A one-dimensional cluster A₃B₂ with contact forces

The real line holds three bosons A of mass 1 and two bosons B of mass 9. H = Σpᵢ²/2mᵢ + Σgᵢⱼδ(xᵢ − xⱼ) over ten pairs (ħ = 1), where g(AA) = −1, g(AB) = −1 and g(BB) = −1. Is A₃B₂ stable, and where is the bottom E of its spectrum?

Decimal bounds, including those on the margin of stability, are rounded outwards (lower ones down, upper ones up). Percentages come from the printed bounds.

A pair of reduced mass μ has the cusp exp(−κ|x|), with κ = −μg: κ(AA) = 1 × 1/2 = 1/2, κ(AB) = 1 × 9/10 = 9/10 and κ(BB) = 1 × 9/2 = 9/2. So A₂ is bound at −½ × 1/2 × 1 = −1/4, AB is bound at −½ × 9/10 × 1 = −9/20 and B₂ is bound at −½ × 9/2 × 1 = −9/4.

Hall–Post: the internal kinetic energy is the sum of the pairs' relative ones with weights (mᵢ + mⱼ)/21, and each weight divides that pair's energy. That gives E ≥ −3 × (1/4)/(2/21) − 6 × (9/20)/(10/21) − (9/4)/(6/7) = −1617/100 = −16.1700.

Barta: E is at least the least Hψ/ψ of any positive ψ. The product ψ of the ten cusps cancels every δ, and decays in each gap at the rate a = Σκ of the pairs spanning it. With vᵢ = −∂ᵢ ln ψ/mᵢ, the six orderings up to reflection have
ordering | a | v | Hψ/ψ = −Σ½mv² | probability
AAABB | 14/5, 23/5, 27/5, 36/5 | −14/5, −9/5, −4/5, −1/5, 4/5 | −98/25 − 81/50 − 8/25 − 9/50 − 72/25 = −223/25 | 0.2343
AABAB | 14/5, 23/5, 41/5, 36/5 | −14/5, −9/5, −2/5, 1, 4/5 | −98/25 − 81/50 − 18/25 − 1/2 − 72/25 = −241/25 | 0.1543
AABBA | 14/5, 23/5, 41/5, 14/5 | −14/5, −9/5, −2/5, 3/5, 14/5 | −98/25 − 81/50 − 18/25 − 81/50 − 98/25 = −59/5 | 0.3967
ABAAB | 14/5, 41/5, 41/5, 36/5 | −14/5, −3/5, 0, 1, 4/5 | −98/25 − 81/50 − 1/2 − 72/25 = −223/25 | 0.0866
ABABA | 14/5, 41/5, 41/5, 14/5 | −14/5, −3/5, 0, 3/5, 14/5 | −98/25 − 81/50 − 81/50 − 98/25 = −277/25 | 0.1113
BAAAB | 36/5, 41/5, 41/5, 36/5 | −4/5, −1, 0, 1, 4/5 | −72/25 − 1/2 − 1/2 − 72/25 = −169/25 | 0.0168
The least value, in AABBA, proves E ≥ −59/5 = −11.8000. The probabilities go as 1/Πa, halved for ABABA and BAAAB with no separate mirror image, and averaging with their unrounded values gives E ≤ −10.3777.

The v need not be a gradient. Squaring ∂ᵢ + mᵢvᵢ proves E ≥ −max Σ½mv² whenever the separation speeds of two neighbours, before and after their exchange, add up to at least −2g: 2 for AA, 2 for AB and 2 for BB. The optimum rounds to this, with v reversed and negated in mirror images.
ordering | v | Σ½mv²
AAABB | −3.03, −2.03, −1.03, −0.16, 0.84 | 10.47175
AABAB | −2.87, −1.87, −0.44, 0.69, 0.88 | 10.46095
AABBA | −2.73, −1.73, −0.39, 0.61, 2.42 | 10.51
ABAAB | −2.7, −0.73, −0.16, 0.84, 0.95 | 10.4699
ABABA | −2.55, −0.66, 0, 0.66, 2.55 | 10.4229
BAAAB | −1.03, −1, 0, 1, 1.03 | 10.5481
In AABBA, for instance, AA has 2 × 1 = 2, AB has 1.34 + 0.66 = 2 with ABABA, BB has 2 × 1 = 2 and BA has 1.81 + 0.19 = 2 with AABAB. Hence E ≥ −10.5481.

For an upper bound, let the rate in a gap depend freely on the two groups that it separates: a = 2.7 for A–A₂B₂, 7.6 for B–A₃B, 4.6 for A₂–AB₂, 8.4 for AB–A₂B and 5.6 for B₂–A₃.
ordering | probability, rounded to sum to 1 | v | Σ½mv² | contacts Σga
AAABB | 0.2229 | −2.7, −1.9, −1, −2/9, 38/45 | 9.381 | −2.7 − 4.6 − 5.6 − 7.6 = −20.5
AABAB | 0.1486 | −2.7, −1.9, −19/45, 0.8, 38/45 | 9.781 | −2.7 − 4.6 − 8.4 − 7.6 = −23.3
AABBA | 0.4182 | −2.7, −1.9, −19/45, 19/30, 2.7 | 11.70 | −2.7 − 4.6 − 8.4 − 2.7 = −18.4
ABAAB | 0.0814 | −2.7, −19/30, 0, 0.8, 38/45 | 8.979 | −2.7 − 8.4 − 8.4 − 7.6 = −27.1
ABABA | 0.1145 | −2.7, −19/30, 0, 19/30, 2.7 | 10.90 | −2.7 − 8.4 − 8.4 − 2.7 = −22.2
BAAAB | 0.0144 | −38/45, −0.8, 0, 0.8, 38/45 | 7.058 | −7.6 − 8.4 − 8.4 − 7.6 = −32
The unrounded entries give E ≤ −10.4167, and sums of 3, 8 and 24 such functions, with identical particles told apart and then symmetrized, give −10.4312, −10.4414 and −10.4454 (6.1 s).

Against E ≤ −10.4454, relative gaps are 55% for Hall–Post, 13% for Barta and 0.36% for the unrounded v, whose bound is −10.4826 (20 ms). Uncertified, the optimum's multipliers (and the trial state) give probability 0.460 (0.438) to AABBA, 0.198 (0.209) to AAABB and 0.140 (0.145) to AABAB, the trial state's three likeliest orderings, while ⟨δ⟩ is 1.38 (1.36) for AA, 1.95 (1.94) for AB and 5.15 (5.19) for BB.

The same bound on the fragments gives thresholds of at least −6.5244 for A + A₂B₂, at least −4.1123 for A₂ + AB₂, at least −3.5313 for B + A₃B, −13/4 for B₂ + A₃ and at least −1.9939 for AB + A₂B. So A₃B₂ is stable, by at least 3.9210, or about 38% of |E|.